Bounds from concavity in the Hubbard model on the Lieb ladder at n = 1

Spin-½ electrons move on an infinite one-dimensional lattice with sites A, B, C, D and E in each cell. Each cell's bonds, with the far end's cell offset in brackets, are of two types:
  α: A–C, B–D, C–A(1), D–B(1)
  β: A–E, B–E
Coordination numbers are 3 for A and B, and 2 for C, D and E.

  H = −Σ_bonds t T_ij + Σ_sites (U/2) q_i²,

with T_ij = Σ_σ (c†_iσ c_jσ + h.c.) and q_i = n_i − 1. Here t = 1 and U = 2. There is n = 1 electron per site, and e is the ground-state energy per site. What do energy bounds at other values of U prove about w = ⟨∂H/∂U⟩ per site, in any ground state at U = 2?

Bounds on e and w are rounded outwards (lower ones down, upper ones up), and a tiny safety margin can shift even round values. Gaps come from the printed numbers.

Here w = 0.2⟨q_i² on A and B⟩ + 0.2⟨q_i² on C and D⟩ + 0.1⟨q_i² on E⟩, averaged over equivalent terms. The ground state at U = 2 is a trial state at any other U, so e(U) ≤ e(2) + (U − 2)w. A lower bound at a larger U therefore limits w from below, and one at a smaller U from above.

Lower bounds come from Anderson's argument. In a symmetry-averaged state equivalent terms have equal means, so one cell of H has the same mean as any cluster operator h with the same total coefficient for each type of term. That mean is at least the lowest level of h over all particle numbers. The equivalent sites are A ~ B and C ~ D. The coefficients are optimized on the sites C0 A1 C1 E1, and then on A0 C0 D0 A1 B1 C1 D1 E1, there with T_ij and S_i·S_j allowed on further pairs (S_i the spin at i), in 26 s a point. Sites are named by position, so B1 is site B of cell 1. Upper bounds are from matrix-product states of bond dimension up to 56. The gap between the two is given relative to the energy that the upper bound gains over uncorrelated sites, filled at random so as to minimize just the on-site terms. These have energy 0.

At U = 2, with sites numbered from 1 as listed, the coefficients on four sites round to
  h = −4(T_12 + T_23)/2 − 2 T_24 + 2 q_2² + 2(q_1² + q_3²)/2 + q_4².
With 0, 1, 2, … electrons the lowest levels are about 5.00, 0.00, −3.91, −4.63, −5.271, −4.63, −3.91, 0.00, 5.00. The proved minimum gives e ≥ −5.2712/5 ≥ −1.055.

At U = 4, the coefficients on four sites round to
  h = −4(T_12 + T_23)/2 − 2 T_24 + 4 q_2² + 4(q_1² + q_3²)/2 + 2 q_4².
The levels are about 10.00, 3.39, −1.12, −2.69, −4.000, −2.69, −1.12, 3.39, 10.00. The proved minimum gives e ≥ −4.0001/5 ≥ −0.801.

The table's other lower bounds, including all those on 8 sites, come from separate certificates that are not shown. Unless stated otherwise, what follows uses the better lower bound in each row.
U | lower bound, 4 sites | lower bound, 8 sites | upper bound | gap
0 | −1.386 | −1.366 | – | –
0.5 | −1.297 | −1.256 | – | –
1 | −1.211 | −1.153 | −1.071 | 7.7%
1.5 | −1.131 | −1.058 | – | –
2 | −1.055 | −0.970 | −0.890 | 9.0%
3 | −0.918 | −0.816 | – | –
4 | −0.801 | −0.689 | −0.625 | 10%
6 | −0.620 | −0.505 | – | –
8 | −0.495 | −0.390 | – | –

The chords from U = 2 are:
  to 0: w ≤ (−0.890 + 1.366)/2 ≤ 0.238
  to 0.5: w ≤ (−0.890 + 1.256)/1.5 ≤ 0.244
  to 1: w ≤ (−0.890 + 1.153) ≤ 0.263
  to 1.5: w ≤ (−0.890 + 1.058)/0.5 ≤ 0.336
  to 3: w ≥ (−0.816 + 0.890) ≥ 0.074
  to 4: w ≥ (−0.689 + 0.890)/2 ≥ 0.100
  to 6: w ≥ (−0.505 + 0.890)/4 ≥ 0.096
  to 8: w ≥ (−0.390 + 0.890)/6 ≥ 0.083
So 0.100 ≤ w ≤ 0.238, from U = 4 and 0. The trial state has 0.165 (uncertified). With four sites the range is 0.067 to 0.248. The short chord to 3 is not the best, and over so small a step the gap 0.08 amounts to 0.080 in w.

At U = 1 the best chords go to 3 and 0: w ≥ (−0.816 + 1.071)/2 ≥ 0.127 and w ≤ (−1.071 + 1.366) ≤ 0.295, against 0.197 in the trial state.
At U = 4 the best chords go to 6 and 2: w ≥ (−0.505 + 0.625)/2 ≥ 0.060 and w ≤ (−0.625 + 0.970)/2 ≤ 0.173, against 0.104 in the trial state.
These two ranges overlap, so they do not prove that w changes at all. Concavity also fills in the table: e(2.5) is at least the average of −0.970 and −0.816, so at least −0.893, and at most −0.890 + 0.5 × (0.238) ≤ −0.771.